Sharing out the kinetic energy in H₈⁷⁺ as a piece of the square lattice

Nuclei 1–8, each of charge 1, are fixed in the xy plane at (0,1), (1,0), (1,1), (2,1), (3,1), (4,0), (4,1) and (5,1), in units of 0.5. An electron in ℝ³, at distances r₁, …, r₈ from them, has H = −½Δ − 1/r₁ − … − 1/r₈ in atomic units. How well do fragments of fewer than 8 nuclei bound its ground energy E from below?

Bounds are rounded outwards (lower ones down, upper ones up). Gaps, and the percentages of them closed, come from the printed bounds.

The point group C₂v makes the sites within {1,8}, {2,6}, {3,7} and {4,5} equivalent. The distances are
site | to 1 | to 2 | to 3 | to 4 | to 5 | to 6 | to 7 | to 8
1 | 0 | 0.707 | 0.5 | 1 | 1.5 | 2.06 | 2 | 2.5
2 | 0.707 | 0 | 0.5 | 0.707 | 1.12 | 1.5 | 1.58 | 2.06
3 | 0.5 | 0.5 | 0 | 0.5 | 1 | 1.58 | 1.5 | 2
4 | 1 | 0.707 | 0.5 | 0 | 0.5 | 1.12 | 1 | 1.5

If H is an average of Hamiltonians with charges on fewer sites, E is at least the average of their ground energies, since H's ground state is a trial state for each of these fragments. If each fragment's weight is shared among its images under C₂v, it's enough to match the total charges 2 on {1,8}, 2 on {2,6}, 2 on {3,7} and 2 on {4,5}. Single atoms do best with charge 8 each and the weights 1/4, 1/4, 1/4 and 1/4, which gives E ≥ −32. For more sites, a search with linear programs picks weights, and charges in steps of 0.5. Beyond pairs it skips some sets of sites, favouring the most spread out. Pairs are certified in spheroidal coordinates, larger fragments by Birman–Schwinger.

With nearest-neighbour pairs:
−½Δ − 5/r₁ − 2.5/r₃ (sites 0.5 apart) ≥ −17.74, weight 2/5
−½Δ − 5/r₂ − 2.5/r₃ (sites 0.5 apart) ≥ −17.74, weight 2/5
−½Δ − 5/r₄ − 5/r₅ (sites 0.5 apart) ≥ −24.85, weight 1/5
The charges add up: (2/5)(5) = 2 on {1,8}; (2/5)(5) = 2 on {2,6}; (2/5)(2.5) + (2/5)(2.5) = 2 on {3,7}; (1/5)(10) = 2 on {4,5}. So E ≥ −(2/5)(17.74) − (2/5)(17.74) − (1/5)(24.85) ≥ −19.17.

With all pairs:
−½Δ − 4/r₁ − 4/r₅ (sites 1.5 apart) ≥ −10.86, weight 1/2
−½Δ − 4/r₂ − 4/r₇ (sites 1.58 apart) ≥ −10.68, weight 1/2
The charges add up: (1/2)(4) = 2 on {1,8}; (1/2)(4) = 2 on {2,6}; (1/2)(4) = 2 on {3,7}; (1/2)(4) = 2 on {4,5}. So E ≥ −(1/2)(10.86) − (1/2)(10.68) ≥ −10.77.

With triples:
−½Δ − 2.5/r₁ − 2.5/r₄ − 3/r₆ (sites 1, 2.06, 1.12 apart) ≥ −8.72, weight 12/31
−½Δ − 3/r₁ − 2.5/r₄ − 3/r₇ (sites 1, 2, 1 apart) ≥ −9.59, weight 32/93
−½Δ − 2/r₂ − 2/r₃ − 3/r₇ (sites 0.5, 1.58, 1.5 apart) ≥ −7.91, weight 4/31
−½Δ − 2/r₂ − 2.5/r₃ − 3.5/r₇ ≥ −9.58, weight 5/93
−½Δ − 2.5/r₂ − 2/r₄ − 3/r₆ (sites 0.707, 1.5, 1.12 apart) ≥ −8.83, weight 8/93
The charges add up: (12/31)(2.5) + (32/93)(3) = 2 on {1,8}; (12/31)(3) + (4/31)(2) + (5/93)(2) + (8/93)(5.5) = 2 on {2,6}; (32/93)(3) + (4/31)(5) + (5/93)(6) = 2 on {3,7}; (12/31)(2.5) + (32/93)(2.5) + (8/93)(2) = 2 on {4,5}. So E ≥ −(12/31)(8.72) − (32/93)(9.59) − (4/31)(7.91) − (5/93)(9.58) − (8/93)(8.83) ≥ −8.98.

With quadruples:
−½Δ − 2.5/r₁ − 2.5/r₂ − 2.5/r₅ − 2.5/r₆ (sites 0.707, 1.5, 2.06, 1.12, 1.5, 0.707 apart) ≥ −11.26, weight 3/365
−½Δ − 2/r₁ − 2/r₂ − 2.5/r₅ − 2.5/r₈ (sites 0.707, 1.5, 2.5, 1.12, 2.06, 1 apart) ≥ −9.06, weight 37/365
−½Δ − 2.5/r₁ − 1.5/r₄ − 1.5/r₅ − 2/r₆ (sites 1, 1.5, 2.06, 0.5, 1.12, 0.707 apart) ≥ −8.03, weight 148/365
−½Δ − 3/r₁ − 2/r₄ − 1/r₅ − 2.5/r₇ (sites 1, 1.5, 2, 0.5, 1, 0.5 apart) ≥ −9.66, weight 62/365
−½Δ − 1.5/r₂ − 2.5/r₃ − 1.5/r₆ − 2.5/r₇ (sites 0.5, 1.5, 1.58, 1.58, 1.5, 0.5 apart) ≥ −8.93, weight 23/73
The charges add up: (3/365)(2.5) + (37/365)(4.5) + (148/365)(2.5) + (62/365)(3) = 2 on {1,8}; (3/365)(5) + (37/365)(2) + (148/365)(2) + (23/73)(3) = 2 on {2,6}; (62/365)(2.5) + (23/73)(5) = 2 on {3,7}; (3/365)(2.5) + (37/365)(2.5) + (148/365)(3) + (62/365)(3) = 2 on {4,5}. So E ≥ −(3/365)(11.26) − (37/365)(9.06) − (148/365)(8.03) − (62/365)(9.66) − (23/73)(8.93) ≥ −8.73.

All 8 nuclei together, with 11 Sturmian shells each, give −8.2486 ≤ E ≤ −8.2406 in 1.9 s. Gaps are measured from −8.2406.
fragments | site sets tried | lower | gap/(−E) | previous gap closed | added time
atoms | 4 | −32 | 288% | – | –
nearest-neighbour pairs | 4 | −19.17 | 133% | 54% | 0.5 s
all pairs | 16 | −10.77 | 31% | 77% | 0.7 s
triples | 15 | −8.98 | 9.0% | 71% | 30 s
quadruples | 13 | −8.73 | 5.9% | 34% | 32 s

By weight, the chosen pairs are 1.54 apart, against 1.16 over all 28 pairs. Searching again without one pair and its equivalents takes −10.77 to −11.10 for {1,5} and −10.86 for {2,7}. The pair bound lets each fragment choose its own state, with these uncertified moments:
state | ⟨−½Δ⟩ | ⟨1/r⟩ at 1,8 | ⟨1/r⟩ at 2,6 | ⟨1/r⟩ at 3,7 | ⟨1/r⟩ at 4,5
{1,5}, charges 4, 4 | 7.34 | 2.27 | – | – | 2.27
{2,7}, charges 4, 4 | 7.43 | – | 2.26 | 2.26 | –
all 8 | 2.5 | 0.910 | 1.23 | 1.41 | 1.81
On average they pay 7.39 of kinetic energy for 18.2 of attraction, where the real state pays 2.5 for 10.7.